Seven quantum particles joined as a network of 12 bonds: bounds from springs

Seven distinguishable particles of mass 1 move in the three-dimensional continuum at zero total momentum. They are bonded along 14, 16, 25, 26, 34, 35, 45, 46, 47, 56, 57, 67, and H = Σpᵢ²/2mᵢ + Σ_bonds v(r), with ħ = 1. Bound the ground-state energy E for v = −1/√r and v = r^(3/2).

Bounds are rounded outwards (lower ones down, upper ones up), and the constants in their formulas in the safe direction. Percentages come from the printed numbers.

If the kinetic energy is at least Σap², with each p conjugate to its bond, then E is at least the sum of the lowest levels e(a) of ap² + v. The naive split divides each particle's 1/2m equally among its bonds. Any springs kr²/2 on the bonds give a split that wastes nothing: if their ground state has ⟨r²⟩ = (3/2)D on a bond, then a = kD²/2 and p = Σₗ⟨rₗ·r⟩pₗ/⟨r²⟩ (optimized Hall–Post). In the tables D, a and e are rounded down in turn, and sums count each bond of a row. For k = 1 the normal modes' z = ω² solve (z² − 8z + 11)²(z² − 8z + 14) = 0, and are 1.76, 1.76, 2.59, 5.41, 6.24, 6.24, so Σω = ΣD ≈ 11.6.
bonds | naive a | D | a
14, 16, 25, 26, 34, 35 | 1/4 + 1/10 = 7/20 | 1.044283 | 0.545263
45, 46, 56 | 1/10 + 1/10 = 1/5 | 0.838106 | 0.351210
47, 57, 67 | 1/10 + 1/6 = 4/15 | 0.935182 | 0.437282

For v = −1/√r, scaling gives e(a) ≥ −0.438042/a^(1/3). The best springs obey k ∝ 1/D^(5/4), solved by iteration (0.05 s) and rounded.
bond | naive e | e at k = 1 | tuned k | D | a | e
14 (×6) | −0.6216 | −0.5362 | 0.66 | 1.2474 | 0.5134 | −0.5471
45 (×3) | −0.7491 | −0.6209 | 1 | 0.8950 | 0.4005 | −0.5943
47 (×3) | −0.6806 | −0.5772 | 0.86 | 1.0070 | 0.4360 | −0.5777
Summing over bonds gives E ≥ −8.0187 (naive), −6.8115 (k = 1) and −6.7986 (tuned k). Parabolas α + 0.0592 kr²/2 that touch v lie above it, so envelope theory gives Σα + (3/2)Σω ≤ −9.3264 + 15.3349 × √0.0592, and E ≤ −5.5952. A Gaussian with variances sD has ⟨H⟩ ≤ 3.8338/s − 10.110/s^(1/4), so E ≤ −6.5993 at s = 1.74. Write it as exp(−ρ²/4s). Any function of this hyperradius ρ sees at most −0.85196∇² − 20.455/√ρ in 18 dimensions, the operator that reproduces those terms, so E ≤ −6.6351.
Thus −6.7986 ≤ E ≤ −6.6351. Relative to the best upper bound, the three splits fall short by 21%, 2.7% and 2.5%, and the envelope misses by 16%. Tuning the springs closes 7% of the gap left at k = 1.

For v = r^(3/2), scaling gives e(a) ≥ 2.70809 a^(3/7). The best springs obey k ∝ 1/D^(1/4), solved by iteration (0.06 s) and rounded.
bond | naive e | e at k = 1 | tuned k | D | a | e
14 (×6) | 1.726 | 2.088237 | 0.94 | 1.072499 | 0.540619 | 2.080596
45 (×3) | 1.358 | 1.729442 | 1 | 0.847758 | 0.359346 | 1.746499
47 (×3) | 1.536 | 1.899782 | 0.97 | 0.948638 | 0.436458 | 1.898246
Summing over bonds gives E ≥ 19.038 (naive), 23.417094 (k = 1) and 23.417811 (tuned k). Parabolas α + 1.49 kr²/2 that touch v lie above it, so envelope theory gives Σα + (3/2)Σω ≤ 3.447 + 17.030 × √1.49, and E ≤ 24.235. A Gaussian with variances sD has ⟨H⟩ ≤ 4.2573/s + 25.495 s^(3/4), so E ≤ 23.437 at s = 0.424. Functions of its hyperradius see at most −0.94607∇² + 2.9477 ρ^(3/2) in 18 dimensions, so E ≤ 23.433.
Thus 23.417811 ≤ E ≤ 23.433. Relative to the best upper bound, the three splits fall short by 19%, 0.068% and 0.065%, and the envelope misses by 3.4%. Tuning the springs closes 5% of the gap left at k = 1.